A rotating quantum dot: 7 electrons (6 up, 1 down) with angular momentum 20 at coupling 2

In the 2D continuum and in oscillator units, 7 electrons (6 up, 1 down) have H = Σ (pᵢ² + rᵢ²)/2 + Σ 2/rᵢⱼ, with 21 pairs. Bound the lowest energy E with total angular momentum 20.

Final and intermediate bounds are rounded outwards (lower ones down, upper ones up), with their coefficients rounded in the safe direction. Gaps come from the printed bounds.

1. No repulsion. Angular momentum 20 takes at least 20 quanta, so E ≥ 20 + 7 = 27.

2. A tangent. 1/r is convex in r², so 1/r ≥ 3/(2d) − r²/(2d³) for any d > 0, which leaves a solvable oscillator. The sum of rᵢⱼ² is the particle number times the sum of squared distances from the centre of mass, so only the relative modes soften, to a frequency Ω. Here Ω² = 1 − 14/d³ and the constant is 63/d. The 20 quanta cost 1 each in the centre of mass and Ω < 1 otherwise, so with zero-point motion the oscillators give at least 1 + 26Ω. At and near the optimized d:
d = 3: Ω = √(1 − 14/3³) ≥ 0.6938 and E ≥ 1 + 26·0.6938 + 63/3 ≥ 40.038
d = 3.3: Ω = √(1 − 14/3.3³) ≥ 0.7812 and E ≥ 1 + 26·0.7812 + 63/3.3 ≥ 40.402
d = 4.2: Ω = √(1 − 14/4.2³) ≥ 0.9005 and E ≥ 1 + 26·0.9005 + 63/4.2 = 39.413

3. A determinant. Fill the unit oscillator's orbitals, labelled by right and left circular quanta: (0,0) (1,0) (2,0) (3,0) (4,0) (5,0) for spin up; (5,0) for spin down. The pair distribution follows from the form factors ⟨a|e^(ik·r)|b⟩, quoted without e^(−x/2), where x = k²/2. Each mode contributes the Laguerre polynomial Lₙ(y) on the diagonal, and the squared modulus (m!/n!)y^(n−m)[Lₘ^(n−m)(y)]² between m < n quanta, with y = x/2.
The diagonal form factors sum to 7 − 10x + 15x²/4 − 25x³/48 + 11x⁴/384 − x⁵/1920, whose square is 49 − 140x + 305x²/2 − 1975x³/24 + 4777x⁴/192 − 4307x⁵/960 + 143x⁶/288 − 311x⁷/9216 + 67x⁸/49152 − 11x⁹/368640 + x¹⁰/3686400.
Exchange removes the sum of all squared moduli, 6 + 15x²/4 − 5x³/2 + 35x⁴/32 − 17x⁵/64 + 151x⁶/3840 − 9x⁷/2560 + 23x⁸/122880 − x⁹/184320 + x¹⁰/14745600 (spin up) and 1 − 5x + 35x²/4 − 20x³/3 + 505x⁴/192 − 563x⁵/960 + 89x⁶/1152 − 7x⁷/1152 + 41x⁸/147456 − x⁹/147456 + x¹⁰/14745600 (spin down).
Halving the rest, Σ⟨e^(ik·rᵢⱼ)⟩ = (21 − 135x/2 + 70x² − 585x³/16 + 677x⁴/64 − 1.8171875x⁵ + 1459x⁶/7680 − 371x⁷/30720 + 331x⁸/737280 − 13x⁹/1474560 + x¹⁰/14745600)e^(−x). By Fourier transformation, xʲe^(−x) adds to ⟨rˢ⟩ the Gaussian's value times (−s/2)(1 − s/2)…(j − 1 − s/2).
In Σ⟨1/rᵢⱼ⟩ the powers of x count as 1, 1/2, 3/4, 15/8, … times √(π/2), which gives (21 − 135/4 + 105/2 − 8775/128 + 71085/1024 − 219807/4096 + 1011087/32768 − 3342339/262144 + 14909895/4194304 − 9954945/16777216 + 2909907/67108864)·√(π/2) ≤ 10.104.
Its centre of mass isn't in the ground state, so the determinant is kept whole, with the oscillator energy 27, half of it kinetic.

4. The upper bound. Stretching that state by t gives ⟨H⟩ ≤ 27/(2t²) + 27t²/2 + 20.208/t. At t = 1.17, E ≤ 45.614.

Result: 40.402 ≤ E ≤ 45.614. The gap is 28.0% of the trial energy's rise above step 1, 18.614.

The single tangent and the same determinant at other couplings, with gaps relative to the upper bound's rise above 27:
Coupling 0.4: 29.8149 ≤ 1 + 26·√(1 − 2.8/3³) + 12.6/3 ≤ E ≤ (27/2)(1.04² + 1/1.04²) + 4.0416/1.04 ≤ 30.9693, a gap of 29.1%
Coupling 1.2: 35.233 ≤ 1 + 26·√(1 − 8.4/3.2³) + 37.8/3.2 ≤ E ≤ (27/2)(1.1² + 1/1.1²) + 12.1248/1.1 ≤ 38.515, a gap of 28.5%
Coupling 3: 46.571 ≤ 1 + 26·√(1 − 21/3.5³) + 94.5/3.5 ≤ E ≤ (27/2)(1.24² + 1/1.24²) + 30.312/1.24 ≤ 53.983, a gap of 27.5%
Coupling 5: 58.09 ≤ 1 + 26·√(1 − 35/3.8³) + 157.5/3.8 ≤ E ≤ (27/2)(1.37² + 1/1.37²) + 50.52/1.37 ≤ 69.41, a gap of 26.7%
Coupling 10: 83.56 ≤ 1 + 26·√(1 − 70/4.4³) + 315/4.4 ≤ E ≤ (27/2)(1.63² + 1/1.63²) + 101.04/1.63 ≤ 102.94, a gap of 25.5%